Building a superpotential for a stretched-exponential well in two dimensions, one function at a time

In the continuum in two dimensions, H = −∇² + V(r) (ħ = 1, mass ½), with V(r) = −5e^(−√r). Bound the lowest level E with m = 0 and with |m| = 1 by factorizing H. Errors are relative to the binding energy.

Bounds are rounded outwards (lower ones down, upper ones up). Errors come from the printed numbers, unless stated otherwise.

For m = 0 and any φ(r), let A = d/dr − 1/(2r) + φ. On reduced radial functions H = A†A + L, where L = V + φ′ + φ/r − φ², so E ≥ inf L (Barta), as A†A ≥ 0. If the solution of Au = 0 has a finite norm and energy, it gives the upper bound ⟨L⟩. Maximizing inf L is a convex problem. Of 27 candidate terms, each step adds the one that does best and can be rounded and proved in interval arithmetic, with near ties going to the shorter formula. A few of the others, picked by rank, are compared with it, using unrounded and uncertified optima. The tables give each step's bounds, L at a few radii, and the time to round and prove the lower bound. Errors are measured from the middle of the node count's interval.

1. Alone, r/√(0.25 + r²) leaves an error of 19%. Using r e^(−r) instead would make it 1.4 times as large, and using a constant instead would make it 1.5 times as large. With φ = 0.87r/√(0.25 + r²), L = 1.74/√(0.25 + r²) − 5e^(−√r) − 0.7569r²/(0.25 + r²) − 0.87r²/(0.25 + r²)^(3/2) ≥ −1.56, tightest at r ≈ 1.3. Here u = √r exp(−0.87√(0.25 + r²)).
2. Adding r/(1 + r²) removes 33% of the error. That gain would be 94% as large with 1/√r, 47% with r e^(−4r²) and under 1% with 1/r. With φ = 1.2r/√(0.25 + r²) − 0.64r/(1 + r²), L = 2.4/√(0.25 + r²) − 5e^(−√r) − 1.44r²/(0.25 + r²) − 1.28/(1 + r²) − 1.2r²/(0.25 + r²)^(3/2) + 1.536r²/((1 + r²)√(0.25 + r²)) + 0.8704r²/(1 + r²)² ≥ −1.48, tightest at r ≈ 0 and 2.5. Here u = √r (1 + r²)^(0.32) exp(−1.2√(0.25 + r²)).
3. Adding a constant removes 41% of the error. That gain would be about as large with 1/√r, 70% with r/√(25 + r²) and under 1% with 1/r. With φ = 1.18r/√(0.25 + r²) − 0.8r/(1 + r²) + 0.0007, L = 0.0007/r − 0.00000049 + 2.36/√(0.25 + r²) − 0.001652r/√(0.25 + r²) − 5e^(−√r) − 1.3924r²/(0.25 + r²) − 1.6/(1 + r²) + 0.00112r/(1 + r²) − 1.18r²/(0.25 + r²)^(3/2) + 1.888r²/((1 + r²)√(0.25 + r²)) + 0.96r²/(1 + r²)² ≥ −1.412, tightest at r ≈ 0.85.
4. Adding r/√(4 + r²) removes 91% of the error. That gain would be 98% as large with r/(0.25 + r²). With φ = 0.3r/√(0.25 + r²) − 0.03r/(1 + r²) + 0.066 + 0.632r/√(4 + r²), φ′ = 0.6/(1 + 4r²)^(3/2) + 0.03(1 + r)(r − 1)/(1 + r²)² + 2.528/(4 + r²)^(3/2) and L ≥ −1.323, tightest at r ≈ 0.73 and 2.0.
5. Adding 1/(1 + r) removes 49% of the error. That gain would be 89% as large with r e^(−2r). With φ = 0.11r/√(0.25 + r²) − 0.064r/(1 + r²) + 0.9 + 0.1374r/√(4 + r²) − 0.854/(1 + r), φ′ = 0.22/(1 + 4r²)^(3/2) + 0.064(1 + r)(r − 1)/(1 + r²)² + 0.5496/(4 + r²)^(3/2) + 0.854/(1 + r)² and L ≥ −1.3188, tightest at r ≈ 0.17, 0.68 and 1.9.

A validated node count gives −1.3143702 < E < −1.3143701.
step | lower | error | upper | error | L(0.09) | L(0.55) | L(1.2) | L(2.2) | L(4) | time
1 | −1.56 | 19% | −1.291 | 1.8% | −0.36 | −1.10 | −1.55 | −1.45 | −1.20 | 20 ms
2 | −1.48 | 13% | −1.293 | 1.6% | −0.34 | −1.17 | −1.46 | −1.48 | −1.46 | 40 ms
3 | −1.412 | 7.4% | −1.3106 | 0.29% | −0.717 | −1.305 | −1.383 | −1.355 | −1.352 | 70 ms
4 | −1.323 | 0.66% | −1.31425 | 0.0091% | −1.2576 | −1.3190 | −1.3188 | −1.3220 | −1.2651 | 90 ms
5 | −1.3188 | 0.34% | −1.314342 | 0.0021% | −1.2719 | −1.3178 | −1.3170 | −1.3178 | −1.2914 | 0.1 s

Refitting without one term multiplies the final unrounded error by 2.1 (r/√(0.25 + r²)), 1.7 (r/(1 + r²)), 2.0 (a constant), 2.3 (r/√(4 + r²)) and 1.9 (1/(1 + r)). At step 4 the dual optimum (uncertified), the lowest-energy distribution that these terms can't rule out, puts probabilities 0.065, 0.424 and 0.511 at r ≈ 0.156, 0.720 and 1.97. Its ⟨r⟩ ≈ 1.32 and ⟨V⟩ ≈ −1.75 compare with the true 1.36 and −1.75.

For |m| = 1, L = V + φ′ + 3φ/r − φ².

1. Alone, a constant leaves an error of 15%. Using 1/(10 + r) instead would make it 1.6 times as large, and using e^(−0.1r) instead would make it 1.8 times as large. With φ = 0.6, L = 1.8/r − 0.36 − 5e^(−√r) ≥ −0.677, tightest at r ≈ 2.1. Here u = r^(3/2) exp(−0.6r).
2. Adding e^(−0.5r) removes 95% of the error. That gain would be 94% as large with r e^(−0.2r). With φ = 0.755 − 0.545e^(−0.5r), L = 2.265/r − 0.570025 − 5e^(−√r) − 1.635e^(−0.5r)/r + 1.09545e^(−0.5r) − 0.297025e^(−r) ≥ −0.593, tightest at r ≈ 1.5 and 3.9. Here u = r^(3/2) exp(−0.755r − 1.09e^(−0.5r)).
3. Adding r e^(−r) removes 56% of the error. That gain would be 80% as large with r/(1 + r²). With φ = 0.757 − 0.66e^(−0.5r) + 0.129r e^(−r), L = 2.271/r − 0.573049 − 5e^(−√r) − 1.98e^(−0.5r)/r + 1.32924e^(−0.5r) + 0.0804e^(−r) − 0.324306r e^(−r) + 0.17028r e^(−1.5r) − 0.016641r²e^(−2r) ≥ −0.5905, tightest at r ≈ 3.2.

A validated node count gives −0.5885657 < E < −0.5885656.
step | lower | error | upper | error | L(0.6) | L(1.7) | L(2.9) | L(4.5) | L(8) | time
1 | −0.677 | 15% | −0.578 | 1.8% | 0.336 | −0.659 | −0.650 | −0.559 | −0.431 | 5 ms
2 | −0.593 | 0.75% | −0.588466 | 0.017% | −0.4697 | −0.5922 | −0.5914 | −0.5922 | −0.5662 | 20 ms
3 | −0.5905 | 0.33% | −0.588536 | 0.0050% | −0.5754 | −0.5893 | −0.5904 | −0.5885 | −0.5657 | 60 ms

At step 3 the dual optimum (uncertified), the lowest-energy distribution that these terms can't rule out, puts probabilities 0.14 and 0.86 at r ≈ 0.994 and 3.24. Its ⟨r⟩ ≈ 2.93 and ⟨V⟩ ≈ −0.969 compare with the true 3.09 and −0.969.

These factorizations alone put the excitation energy between 0.7238 and 0.7303.